Ground state of 3 logarithmic charges on the interval (0, 1) beside 2 fixed charges

3 classical unit charges move on the interval (0, 1), with the pair energy −ln|x − x′|. Each also has the energy U(x) = −(1/2) ln|x| − ln|x − 1|, from a charge 1/2 fixed at 0 and a charge 1 fixed at 1. Find the lowest energy E₀, and how close small clusters come to it from below.

Bounds are rounded outwards (lower ones down, upper ones up). Gaps come from the printed bounds.

With the order fixed, every term is convex, so the energy lies above its tangent plane and a stationary point is that sector's minimum. Following Stieltjes, let y = Π(x − x_i). The force on x_i from the other mobile charges is y″/(2y′), and must equal U′ = −(1/2)/x − 1/(x − 1). So (x² − x)y″ + (3x − 1)y′ vanishes at all 3 zeros of y, and is a multiple of y. The leading power fixes the factor as 15.

The operator acts as x ↦ 3x − 1, x² ↦ 8x² − 4x, x³ ↦ 15x³ − 9x². Matching powers from the top, each coefficient is the one before times −9/7, −1/3, −1/15, so y is proportional to the shifted Jacobi polynomial 35x³ − 45x² + 15x − 1, with zeros at 0.089, 0.409, 0.788.

The energy needs only symmetric functions. The discriminant Π(x_i − x_j)² is 2⁴·3³·5⁻²·7⁻⁴, while |y(0)| = 5⁻¹·7⁻¹ and |y(1)| = 2²·5⁻¹·7⁻¹. So
E₀ = −4 ln 2 − 1.5 ln 3 + 2.5 ln 5 + 3.5 ln 7,
which lies between 6.413773 and 6.413774.

Cluster bounds, for comparison. Averaging over all subsets of m charges, E is 6/(m(m − 1)) times the mean energy of a subset in the weaker field tU, with t = (m − 1)/2. The same equation gives a subset's minimum. The last column is the gap per pair, relative to the unit coupling.
m | t | polynomial | best positions | minimum | factor | lower bound | gap
2 | 1/2 | 35x² − 30x + 3 | 0.116, 0.742 | 1.82059 | 3 | 5.461 | 32%